Beyond T2 with three-electron density matrices: nitrososilylene (HSiNO) with Si–H at 1.7 Å, (6e, 6o)

The model geometry is planar Cs, with these bond lengths in Å: Si–N 1.68; N–O 1.16; Si–H 1.43. Angles: Si–N–O 180°, H–Si–N 91°. From there Si–H is set to 1.7 Å, the pieces moving rigidly. H is the Coulomb Hamiltonian of 6 electrons in the 6 natural orbitals of a ¹A′ CASSCF/cc-pVDZ solution, with 12 inner orbitals (10 a′, 2 a″) kept full. This finite model is defined by its integrals in double precision, and its lower bounds say nothing about the continuum.

Orbitals (Cs labels; main atomic weights):
1 (a′): σ(Si–H); H 1s 43%, Si 3p 41%
2 (a″): π(Si–N); N 2p 68%, Si 3p 27%
3 (a′): in-plane π(N–O); O 2p 57%, N 2p 32%
4 (a′): in-plane π*(N–O); N 2p 48%, O 2p 39%
5 (a″): π*(Si–N); Si 3p 61%, N 2p 24%, non-valence 10%
6 (a′): σ*(Si–H); Si 3p 48%, H 1s 35%

The determinant Φ with occupations |222000⟩ lies at −418.6745 hartree. E is H's lowest singlet eigenvalue, in millihartree (mEh) from there, and −E will be called the correlation energy. How much of the gap that the two-electron conditions leave do the four three-electron conditions close, and which of them matter?

Energy bounds are rounded outwards (lower ones down, upper ones up). The gaps and percentages that follow come from the printed numbers, except the last sentence's shares, which are rounded to add up to 100%.

⟨H⟩ is linear in the one- and two-electron density matrices (the moments), so its minimum under conditions that every state obeys is a lower bound, here certified in interval arithmetic. The minimizing moments are called the optimum. With annihilators a, occupations n = a†a and their total N, ⟨B†B⟩ ≥ 0 for any linear combination B of monomials aa (D), a†a† (Q) or a†a (G). For aaa (T1) or a†aa (T2), the three-electron terms cancel in ⟨B†B + BB†⟩ ≥ 0. The moments are spin-invariant, and obey the sum rules ⟨X(N − 6)⟩ = ⟨XS_z⟩ = 0 for X = 1 or a†a.

Full CI (95 ¹A′ functions) gives a state Ψ with the leading weights |222000⟩ 0.899, |220200⟩ 0.042, |202020⟩ 0.025, |022002⟩ 0.0068, |112110⟩ 0.0053, |121101⟩ 0.0051. Ψ proves E ≤ −94.5874 and is numerically exact, so a lower bound's gap to that is its own slack. With two-electron moments alone:
conditions | E ≥ | gap | gap over −E | seconds
DQG | −101.92 | 7.3326 | 7.8% | 0.08
DQG+T1 | −96.577 | 1.9896 | 2.1% | 0.1
DQG+T1+T2 | −94.936 | 0.3486 | 0.37% | 0.7

T1 and T2 each ask only that a sum of two squares be positive. With three-electron moments as further unknowns, each square can be held positive alone: ⟨B†B⟩ ≥ 0 for B of type aaa (D3) and a†a†a† (Q3), which add up to T1, and a†aa (E3) and a†a†a (F3), which add up to T2. The sum rules, now also with X = a†a†aa, tie the 20 electron triples to the 15 pairs. The unknowns grow from 204 to 1,579, and the new conditions are matrices of these sizes, by spatial symmetry.
operators | a′ | a″
D3, Q3, spin 1/2 | 36 | 34
D3, Q3, spin 3/2 | 8 | 12
E3, F3, spin 1/2 | 112 | 104
E3, F3, spin 3/2 | 44 | 46

Each line below adds some of them to DQG+T1+T2. An eigenvalue is the least value of a condition's mean square over B with coefficients of norm 1, and the last column has those below −10⁻⁵ of the conditions left out, at the optimum found. That optimum is uncertified. Its three-electron moments do not enter ⟨H⟩ and need not be unique, so one violated inequality can sometimes be mended at no cost, even where the whole condition cannot.
added | E ≥ | gap over −E | share of the DQG+T1+T2 gap closed | seconds | eigenvalues
D3 and Q3 | −94.935 | 0.37% | 0.3% | 3.7 | E3 −0.0027, F3 −0.0029
E3 | −94.6274 | 0.042% | 89% | 4.9 | D3 −0.00001, Q3 −0.00022, F3 −0.00029
F3 | −94.6227 | 0.037% | 90% | 4.9 | D3 −0.00021, Q3 −0.00001, E3 −0.00025
E3 and F3 | −94.5959 | 0.0090% | 98% | 5.5 | –
all four | −94.5956 | 0.0087% | 98% | 6.1 | –

With D3 and Q3, the optimum violates F3, for example on orbitals 1 [σ(Si–H)], 3 [in-plane π(N–O)], 4 [in-plane π*(N–O)] and 6 [σ*(Si–H)]. Take B₁ = a†₄↑a†₆↑a₁↓, B₂ = a†₃↑a†₆↑a₄↓ and B₃ = a†₁↑a†₄↑a₄↓.
rounded mean of | Ψ | optimum
B₁†B₁ = n₁↓(1−n₄↑)(1−n₆↑) = n₁↓ − n₁↓n₄↑ − n₁↓n₆↑ + n₁↓n₄↑n₆↑ | 0.92459 | 0.92373
B₂†B₂ = (1−n₃↑)n₄↓(1−n₆↑) | 0.04426 | 0.04467
B₃†B₃ = (1−n₁↑)(1−n₄↑)n₄↓ | 0.00312 | 0.00308
B₁†B₂ = (1−n₆↑)a†₁↓a†₃↑a₄↓a₄↑ | 0.01350 | 0.01264
B₁†B₃ = −(1−n₄↑)a†₁↑a†₁↓a₆↑a₄↓ | 0.04605 | 0.04697
B₂†B₃ = n₄↓a†₁↑a†₄↑a₆↑a₃↑ | −0.00521 | −0.00526
For B = B₁ − 2B₂ − 18B₃, the last column gives ⟨B†B⟩ = 0.92373 + 4×0.04467 + 324×0.00308 − 4×0.01264 − 36×0.04697 − 72×0.00526 = −0.01987, against 0.02559 in Ψ. T2 lets this pass, because the optimum's ⟨BB†⟩ is about 0.61, which makes up for it. Imposing this 3×3 block alone gains next to nothing.

The optima can be compared with Ψ. In this selection, n with no arrow counts both spins, and S is an orbital's spin.
rounded mean of | Ψ | all four | DQG+T1+T2 | DQG
n₁ | 1.956 | 1.956 | 1.955 | 1.953
n₂ | 1.936 | 1.936 | 1.935 | 1.924
n₃ | 1.899 | 1.899 | 1.898 | 1.892
n₄ | 0.114 | 0.114 | 0.115 | 0.118
n₅ | 0.063 | 0.063 | 0.064 | 0.075
n₆ | 0.032 | 0.032 | 0.033 | 0.038
a†₄↑a†₄↓a₃↓a₃↑ | −0.203 | −0.203 | −0.203 | −0.212
a†₅↑a†₅↓a₂↓a₂↑ | −0.162 | −0.162 | −0.162 | −0.168
a†₆↑a†₆↓a₁↓a₁↑ | −0.086 | −0.086 | −0.086 | −0.095
S₄·S₆ | −0.008 | −0.008 | −0.008 | −0.007
S₁·S₄ | −0.006 | −0.006 | −0.006 | −0.005

So −94.5956 ≤ E ≤ −94.5874. The three-electron conditions divide the gap by about 0.3486/0.0082 = 43, for 8.7 times the run time. What is left is the sum of the certificate's squares in Ψ. In the one found, before rounding, E3 holds 51%, F3 holds 44%, Q3 holds 3% and the others 2%.